The vorticity at which a superconducting ring nucleates in a non-uniform field

The linearized Ginzburg–Landau operator H = (−i∇ − A)² + 4r² acts on the continuum ring 1/3 < r < 1, with ∂ψ/∂r = 0 at r = 1/3 and ∂ψ/∂r = −½ψ at r = 1. The field is B = 6 − 16r², in the hole too, plus a line of 2/3 flux quanta at the centre, so A_φ = (2/3)/r + 3r − 4r³. Which angular factor e^(imφ) has the lowest level E, and what is E?

Bounds are rounded outwards (lower ones down, upper ones up). Gaps come from the printed numbers.

The enclosed flux is Φ = 2/3 + 3r² − 4r⁴ quanta, and sector m has the potential (m − Φ)²/r² + 4r². Since −1/3 ≤ Φ ≤ 59/48, any m < −1 or m > 2 has a higher potential everywhere than the nearer of those two, and can't be lowest. Put r = 1/3 + (2/3)x and call the radial function f(x). For f > 0 obeying the boundary conditions, a sector's lowest level lies within the range of Hf/f (Barta). When its numerator and denominator are expanded in x^j(1 − x)^(n − j), with n the larger degree, Hf/f is a weighted mean of the ratios of their coefficients. Numerical solutions suggest separating the sectors at 4.9.

m = 1: Hf = [−(6561 + 26244x + 26244x²)f″ − (13122 + 26244x)f′ + (1360 + 7936x + 53824x² + 52864x³ − 54464x⁴ − 51200x⁵ + 59392x⁶ + 65536x⁷ + 16384x⁸)f]/(2916 + 11664x + 11664x²), with f′(1) = −(1/3)f(1) and f′(0) = 0.
  f = 9 − 7x² + 4x³, f′ = −14x + 12x²,
  Hf/f = (52047 + 232542x + 211204x² − 259560x³ − 417600x⁴ − 307776x⁵ + 563616x⁶ + 365184x⁷ − 236544x⁸ − 110592x⁹ + 73728x¹⁰ + 32768x¹¹)/(13122 + 52488x + 42282x² − 34992x³ − 17496x⁴ + 23328x⁵).
The ratios are 52047/13122 ≈ 3.97, 805059/196830 ≈ 4.09, 5399209/1288872 ≈ 4.19, 20693421/4872636 ≈ 4.25, 50189814/11853540 ≈ 4.23, 80122014/19557612 ≈ 4.10, 84670002/22429872 ≈ 3.77, 58402458/17968392 ≈ 3.25, 25787403/9910026 ≈ 2.60, 7283439/3608550 ≈ 2.02, 1374165/787320 ≈ 1.75, 199017/78732 ≈ 2.53, all below 4.9.

m = −1: Hf = [−(6561 + 26244x + 26244x²)f″ − (13122 + 26244x)f′ + (101152 + 106432x + 69376x² − 113024x³ − 137408x⁴ − 51200x⁵ + 59392x⁶ + 65536x⁷ + 16384x⁸)f]/(2916 + 11664x + 11664x²).
  f = 7 − x², f′ = −2x,
  Hf/f = (360593 + 411878x + 244728x² − 448800x³ − 515616x⁴ − 122688x⁵ + 276576x⁶ + 254976x⁷ + 27648x⁸ − 32768x⁹ − 8192x¹⁰)/(10206 + 40824x + 39366x² − 5832x³ − 5832x⁴).
The ratios are 360593/10206 ≈ 35.33, 4017808/142884 ≈ 28.12, 20178315/866052 ≈ 23.30, 59607792/3003480 ≈ 19.85, 113517450/6628068 ≈ 17.13, 143829648/9762768 ≈ 14.73, 120973014/9751104 ≈ 12.41, 65687760/6537672 ≈ 10.05, 21972789/2821230 ≈ 7.79, 4315680/708588 ≈ 6.09, 448335/78732 ≈ 5.69, all above 4.9.

m = 0: Hf = [−(6561 + 26244x + 26244x²)f″ − (13122 + 26244x)f′ + (25012 + 57184x + 61600x² − 30080x³ − 95936x⁴ − 51200x⁵ + 59392x⁶ + 65536x⁷ + 16384x⁸)f]/(2916 + 11664x + 11664x²).
  f = 3 + x² − x³, f′ = 2x − 3x²,
  Hf/f = (30957 + 66093x + 150833x² + 89064x³ − 141696x⁴ − 122640x⁵ + 56160x⁶ + 120672x⁷ + 79872x⁸ + 3072x⁹ − 24576x¹⁰ − 8192x¹¹)/(4374 + 17496x + 18954x² + 4374x³ − 5832x⁵).
The ratios are 30957/4374 ≈ 7.08, 406620/65610 ≈ 6.20, 2514398/434484 ≈ 5.79, 9528651/1683990 ≈ 5.66, 24147774/4260276 ≈ 5.67, 42230916/7403724 ≈ 5.70, 51294816/9027936 ≈ 5.68, 42937290/7724484 ≈ 5.56, 24408621/4541670 ≈ 5.37, 9313704/1745226 ≈ 5.34, 2328426/393660 ≈ 5.91, 299619/39366 ≈ 7.61, all above 4.9.

m = 2: Hf = [−(6561 + 26244x + 26244x²)f″ − (13122 + 26244x)f′ + (30196 − 41312x + 46048x² + 135808x³ − 12992x⁴ − 51200x⁵ + 59392x⁶ + 65536x⁷ + 16384x⁸)f]/(2916 + 11664x + 11664x²).
  f = 4 − x² − x³ + x⁴, f′ = −2x − 3x² + 4x³,
  Hf/f = (66953 − 23575x + 188535x² + 211564x³ − 223206x⁴ − 213984x⁵ + 80400x⁶ + 231072x⁷ + 22176x⁸ − 88064x⁹ − 11264x¹⁰ + 24576x¹¹ + 8192x¹²)/(5832 + 23328x + 21870x² − 7290x³ − 10206x⁴ + 5832x⁶).
The ratios are 66953/5832 ≈ 11.48, 779861/93312 ≈ 8.36, 4348108/663390 ≈ 6.55, 15529949/2777490 ≈ 5.59, 39416805/7644294 ≈ 5.16, 73487898/14597496 ≈ 5.03, 100669392/19866708 ≈ 5.07, 100023282/19452636 ≈ 5.14, 70881075/13632300 ≈ 5.20, 35165745/6689304 ≈ 5.26, 11853540/2191374 ≈ 5.41, 2514321/433026 ≈ 5.81, 273375/39366 ≈ 6.94, all above 4.9.

So the ground state has m = 1. Polynomials fitted to flatten Hf/f about the numerical energies, checked exactly, for it and for m = 2, which lies about 2.61 higher:
degree | E ≥ | E ≤ | m = 2 level ≥ | ≤ | E's gap/splitting | seconds
3 | 2.8 | 3.9 | 4.3 | 11.7 | 0.42 | 0.01
4 | 2.92 | 3.73 | 4.7 | 7.5 | 0.31 | 0.02
6 | 3.307 | 3.320 | 5.74 | 6.14 | 0.0050 | 0.02
8 | 3.3122 | 3.3141 | 5.901 | 5.953 | 7.3e-4 | 0.03
11 | 3.313115 | 3.313139 | 5.9248 | 5.9270 | 9.2e-6 | 0.05

The candidate sectors' lowest levels are about 12.190 (m = −1), 5.941 (m = 0), 3.313 (m = 1) and 5.926 (m = 2).

The lowest sector as B is scaled, with the flux line fixed:
factor | m | lower | upper
0.3 | 1 | 3.2555 | 3.2556
0.55 | 1 | 3.2132 | 3.2133
0.85 | 1 | 3.2545 | 3.2546
1 | 1 | 3.3131 | 3.3132
1.1 | 1 | 3.3662 | 3.3663
So E is lower at factor 0.55 than at 0.3, although the field is stronger.